Order of two Bloch levels at Γ in a hexagonal lattice with plane group p3m1

A particle in the infinite continuum has H = −∇² + V, with

V = 0.5 C₁ + 0.4 C₂
C₁ = cos(2x − y) + cos(x − 2y) + cos(x + y)
C₂ = sin 2x − sin 2y − sin(2x − 2y)

The coordinates are the phases bᵢ·r of the cell's reciprocal basis, so ∇² = ∂x² + ∂x∂y + ∂y², with energies in units of ħ²b₁²/2m. Reciprocal vectors G = (h, j) have integer entries, and |G|² = h² + hj + j².

At Bloch vector k = (0, 0), sector A is odd under (x, y) → (−x + y, y) and (−y, −x). Sector B is even under (−x + y, y) and (−y, −x). Bound their lowest levels, E_A and E_B, and Δ = E_B − E_A.

Bounds and percentage ranges are rounded outwards (lower limits down, upper ones up). Percentages, and bounds on Δ for this V, come from the printed numbers.

Term by term V ≥ −(0.5×3 + 0.4×3) = −2.7, and subdividing the cell proves V ≥ v = −1.54.

Sector A has symmetrized waves of kinetic energy 3, 7, 7, …, of which eight are needed.

function | kinetic energy t | mean square
f₁ = sin(2x − y) − sin(x − 2y) − sin(x + y) | 3 | 3/2
f₂ = cos(3x − 2y) − cos(3x − y) − cos(2x − 3y) + cos(2x + y) + cos(x − 3y) − cos(x + 2y) | 7 | 3
f₃ = sin(4x − 2y) − sin(2x − 4y) − sin(2x + 2y) | 12 | 3/2
f₄ = cos(4x − 3y) − cos(4x − y) − cos(3x − 4y) + cos(3x + y) + cos(x − 4y) − cos(x + 3y) | 13 | 3
f₅ = sin(4x − 3y) + sin(4x − y) − sin(3x − 4y) − sin(3x + y) − sin(x − 4y) − sin(x + 3y) | 13 | 3
f₆ = cos(5x − 3y) − cos(5x − 2y) − cos(3x − 5y) + cos(3x + 2y) + cos(2x − 5y) − cos(2x + 3y) | 19 | 3
f₇ = sin(5x − 3y) + sin(5x − 2y) − sin(3x − 5y) − sin(3x + 2y) − sin(2x − 5y) − sin(2x + 3y) | 19 | 3
f₈ = sin(5x − 4y) + sin(5x − y) − sin(4x − 5y) − sin(4x + y) − sin(x − 5y) − sin(x + 4y) | 21 | 3

C₁f₁ = −f₁ + (1/2) f₃
C₂f₁ = (1/2) f₂ + (1/2) f₄
Vf₁ = −0.5 f₁ + 0.2 f₂ + 0.25 f₃ + 0.2 f₄
C₁f₂ = −(1/2) f₂ − (1/2) f₄ + (1/2) f₆
C₂f₂ = f₁ − (1/2) f₅ + (1/2) f₇ − (1/2) f₈
Vf₂ = 0.4 f₁ − 0.25 f₂ − 0.25 f₄ − 0.2 f₅ + 0.25 f₆ + 0.2 f₇ − 0.2 f₈

So f₁ has energy θ = 3 − 0.5 = 2.5, and squared couplings (after normalization) w₂ = 0.2²×2 = 0.08, w₃ = 0.25² = 0.0625 and w₄ = 0.2²×2 = 0.08. Orthogonal to f₁ and f₂, H ≥ t + v ≥ 7 − 1.54 = 5.46. So E = 2.4634 is a lower bound if the Schur complement of H − E on f₁ and f₂ is nonnegative. Each other function lowers that by at most the product of its couplings over t + v − E, which leaves 3/2 × [[a, b], [b, c]], with
a = 0.0366 − 0.0625/7.9966 − 0.08/8.9966 ≥ 0.01989
c = 8.5732 − 0.205/8.9966 − 0.205/14.9966 − 0.08/16.9966 ≥ 8.53203
|b| = |0.4 + 0.1/8.9966| ≤ 0.41112
As a > 0 and ac ≥ b², E_A ≥ 2.4634. From above, f₁ + u f₂ has energy (2.5 + 0.8 u + 13.5 u²)/(1 + 2 u²), and u = −0.047 gives E_A ≤ 2.4813.

Sector B starts at t = 0, 1, 1, …, of which eight are needed.

function | t | mean square
g₁ = 1 | 0 | 1
g₂ = sin x − sin y − sin(x − y) | 1 | 3/2
g₃ = cos(2x − y) + cos(x − 2y) + cos(x + y) | 3 | 3/2
g₄ = sin 2x − sin 2y − sin(2x − 2y) | 4 | 3/2
g₅ = sin(3x − 2y) − sin(3x − y) + sin(2x − 3y) − sin(2x + y) − sin(x − 3y) + sin(x + 2y) | 7 | 3
g₆ = cos 3x + cos 3y + cos(3x − 3y) | 9 | 3/2
g₇ = cos(4x − 2y) + cos(2x − 4y) + cos(2x + 2y) | 12 | 3/2
g₈ = sin(4x − 3y) − sin(4x − y) + sin(3x − 4y) − sin(3x + y) − sin(x − 4y) + sin(x + 3y) | 13 | 3

C₁g₁ = g₃
C₂g₁ = g₄
Vg₁ = 0.5 g₃ + 0.4 g₄
C₁g₃ = (3/2) g₁ + g₃ + g₆ + (1/2) g₇
C₂g₃ = −g₂ + (1/2) g₅ − (1/2) g₈
Vg₃ = 0.75 g₁ − 0.4 g₂ + 0.5 g₃ + 0.2 g₅ + 0.5 g₆ + 0.25 g₇ − 0.2 g₈

Here θ = 0, and w₃ = 0.5²×(3/2) = 0.375 and w₄ = 0.4²×(3/2) = 0.24. Keeping g₁ and g₃, with E = −0.589 below 1 − 1.54:
a = 0.589 − 0.24/3.049 ≥ 0.5102
c = 6.1335 − 0.24/0.049 − 0.12/6.049 − 0.375/8.049 − 0.09375/11.049 − 0.12/12.049 ≥ 1.1506
b = 0.75
As a > 0 and ac ≥ b², E_B ≥ −0.589. From above, g₁ + u g₃ has energy (1.5 u + 5.25 u²)/(1 + 1.5 u²), and u = −0.14 gives E_B ≤ −0.104.

So far −3.0703 ≤ Δ ≤ −2.5674, which already puts B lower. Now let P project on a sector's n functions of least kinetic energy, listed above or not. Ritz's upper bound ignores the rest. Schur's lower bound keeps the couplings to them, but lowers V to −1.54 among them. Aronszajn's lowers W = V + 1.54 ≥ 0 to WP(PWP)⁻¹PW, and also bounds the second level, which Temple's inequality needs.

sector | n | Ritz (upper) | Schur | Aronszajn | Temple | (upper − best lower)/splitting | time
A | 1 | 2.500 | 2.456 | 2.458 | 2.424 | 1.6% | 3 ms
A | 3 | 2.482 | 2.463 | 2.463 | 2.445 | 0.72% | 3 ms
A | 8 | 2.465983 | 2.465956 | 2.465956 | 2.465846 | 0.0010% | 4 ms
B | 1 | 0.00 | −0.55 | −0.55 | no bound | 21% | 3 ms
B | 3 | 0.00 | −0.33 | −0.26 | −0.56 | 9.9% | 3 ms
B | 8 | −0.1713 | −0.1737 | −0.1736 | −0.1881 | 0.087% | 4 ms
B | 19 | −0.1732497 | −0.1732518 | −0.1732517 | −0.1732875 | 7.6×10⁻⁵% | 3 ms

Hence −2.6392347 ≤ Δ ≤ −2.6392057, and B is lower. Among all the levels at this k (uncertified), E_A is band 8 and E_B is band 1.

First-order perturbation theory gives Δ = −2.5. Second order gives 2.5 − 0.08/4 − 0.0625/9 − 0.08/10 ≈ 2.465056 for A, which is provably too low, by 0.034% to 0.036% of |Δ|. For B it gives 0 − 0.375/3 − 0.24/4 ≈ −0.185000, which is provably too low, by about 0.45% of |Δ|.

With λV in place of V, the two unrounded second-order sums predict Δ ≈ −3 + 0.5 λ − 0.1501 λ².

λ | predicted | certified Δ
−1 | −3.65 | [−3.72, −3.71]
0.25 | −2.88 | [−2.89, −2.88]
0.5 | −2.79 | [−2.79, −2.78]
1 | −2.65 | [−2.64, −2.63]
2 | −2.60 | [−2.53, −2.52]
4 | −3.40 | [−2.73, −2.72]